Completing the square for a quartic single well

(a) A particle on the line has H = −d²/dx² + V with V = x⁴/4 + x² − x/2 (ħ²/2m = 1). E₀ is its lowest energy. Bound E₀ from below by factorizing H, and from above by a trial state.
(b) As in (a), with V = 2x⁴ + x² − x/2.
(c) As in (a), with V = 4x⁴ + x² − x/2.

Bounds are rounded outwards (lower ones down, upper ones up). Gaps, and the percentages by which bounds miss, come from the rounded numbers as printed.

(a) For real W(x), integrating ‖ψ′ + Wψ‖² by parts gives H = A†A + U, with A = d/dx + W and U = V + W′ − W². As A†A ≥ 0, E₀ ≥ inf U, and a number lies under U if the difference can be written with no negative term.

With W = ax, U = x⁴/4 + (1 − a²)x² − x/2 + a, and inf U is largest near a = 0.957. For W = x,
  W′ = 1 and W² = x²
  U = x⁴/4 − x/2 + 1
  U − 11/16 = x⁴/4 − x/2 + 5/16 = (1/4)(x² − 1/2)² + (1/4)(x − 1)² ≥ 0
so E₀ ≥ 11/16 = 0.6875.

With W = bx + a, U = x⁴/4 + (1 − b²)x² − (2ab + 1/2)x + b − a², and inf U is largest near a = −0.224 and b = 1.12. For W = 17x/15 − 13/60,
  W′ = 17/15 and W² = 289x²/225 − 221x/450 + 169/3600
  U = x⁴/4 − 64x²/225 − 2x/225 + 3911/3600
  U − 199/200 = x⁴/4 − 64x²/225 − 2x/225 + 329/3600 = (1/4)(x² − 3/5)² + (7/450)(x − 2/7)² + 1/8400 ≥ 0
so E₀ ≥ 199/200 = 0.995.

Upper bound. The mean energy of any trial state is at least E₀. Take ψ = φ = e^(−2(x − 1/6)²/3), so that ψ′/φ = 2/9 − 4x/3. Averaging over the normalized φ², x is Gaussian with mean 1/6 and variance 3/8, so ⟨x⟩ = 1/6, ⟨x²⟩ = 29/72 and ⟨x⁴⟩ = 2515/5184. Then
  kinetic = ⟨16x²/9 − 16x/27 + 4/81⟩ = 58/81 − 8/81 + 4/81 = 2/3
  potential = ⟨x⁴/4 + x² − x/2⟩ = 2515/20736 + 29/72 − 1/12 = 9139/20736
and E₀ ≤ 2/3 + 9139/20736 = 22963/20736 < 1.1074.

So 0.9950 ≤ E₀ ≤ 1.1074, a gap of 9.7% of the zero-point energy (1.16). Numerically (uncertified) E₀ ≈ 1.10202. On the same scale the lower bounds 0.6875 and 0.9950 miss it by 36% and 9.2%, and the upper by 0.46%. In the numerical state, and for the last W, ⟨A†A⟩ makes up 10% of E₀ − 199/200 and ⟨U − 199/200⟩ the other 90%.

(b) With W = ax, U = 2x⁴ + (1 − a²)x² − x/2 + a, and inf U is largest near a = 1.41. For W = 3x/2,
  W′ = 3/2 and W² = 9x²/4
  U = 2x⁴ − 5x²/4 − x/2 + 3/2
  U − 1 = 2x⁴ − 5x²/4 − x/2 + 1/2 = 2(x² − 2/5)² + (7/20)(x − 5/7)² + 1/700 ≥ 0
so E₀ ≥ 1.

With W = bx + a, U = 2x⁴ + (1 − b²)x² − (2ab + 1/2)x + b − a², and inf U is largest near a = −0.163 and b = 1.53. For W = 3x/2 − 1/6,
  W′ = 3/2 and W² = 9x²/4 − x/2 + 1/36
  U = 2x⁴ − 5x²/4 + 53/36
  U − 5/4 = 2x⁴ − 5x²/4 + 2/9 = 2(x² − 1/3)² + x²/12 ≥ 0
so E₀ ≥ 5/4 = 1.25.

Upper bound. Take ψ = φ = e^(−(x − 1/10)²), so that ψ′/φ = 1/5 − 2x. Averaging over the normalized φ², x is Gaussian with mean 1/10 and variance 1/4, so ⟨x⟩ = 1/10, ⟨x²⟩ = 13/50 and ⟨x⁴⟩ = 1013/5000. Then
  kinetic = ⟨4x² − 4x/5 + 1/25⟩ = 26/25 − 2/25 + 1/25 = 1
  potential = ⟨2x⁴ + x² − x/2⟩ = 1013/2500 + 13/50 − 1/20 = 769/1250
and E₀ ≤ 1 + 769/1250 = 2019/1250 < 1.616.

So 1.250 ≤ E₀ ≤ 1.616, a gap of 22% of the zero-point energy (1.65). Numerically (uncertified) E₀ ≈ 1.5910. On the same scale the lower bounds 1.000 and 1.250 miss it by 36% and 21%, and the upper by 1.5%. In the numerical state, and for the last W, ⟨A†A⟩ makes up 21% of E₀ − 5/4 and ⟨U − 5/4⟩ the other 79%.

(c) With W = ax, U = 4x⁴ + (1 − a²)x² − x/2 + a, and inf U is largest near a = 1.70. For W = 2x,
  W′ = 2 and W² = 4x²
  U = 4x⁴ − 3x² − x/2 + 2
  U − 11/10 = 4x⁴ − 3x² − x/2 + 9/10 = 4(x² − 5/12)² + (1/3)(x − 3/4)² + 13/720 ≥ 0
so E₀ ≥ 11/10 = 1.1.

With W = bx + a, U = 4x⁴ + (1 − b²)x² − (2ab + 1/2)x + b − a², and inf U is largest near a = −0.138 and b = 1.81. For W = 5x/3 − 1/6,
  W′ = 5/3 and W² = 25x²/9 − 5x/9 + 1/36
  U = 4x⁴ − 16x²/9 + x/18 + 59/36
  U − 11/8 = 4x⁴ − 16x²/9 + x/18 + 19/72 = (x + 1/2)²[4(x − 1/2)² + 1/18] + x²/6 ≥ 0
so E₀ ≥ 11/8 > 1.37.

Upper bound. Take ψ = φ = e^(−5x²/4), so that ψ′/φ = −5x/2. Averaging over the normalized φ², x is Gaussian with mean 0 and variance 1/5, so ⟨x⟩ = 0, ⟨x²⟩ = 1/5 and ⟨x⁴⟩ = 3/25. Then
  kinetic = ⟨25x²/4⟩ = 5/4
  potential = ⟨4x⁴ + x² − x/2⟩ = 12/25 + 1/5 = 17/25
and E₀ ≤ 5/4 + 17/25 = 193/100 = 1.93.

So 1.37 ≤ E₀ ≤ 1.93, a gap of 29% of the zero-point energy (1.95). Numerically (uncertified) E₀ ≈ 1.892. On the same scale the lower bounds 1.10 and 1.37 miss it by 41% and 27%, and the upper by 1.9%. In the numerical state, and for the last W, ⟨A†A⟩ makes up 25% of E₀ − 11/8 and ⟨U − 11/8⟩ the other 75%.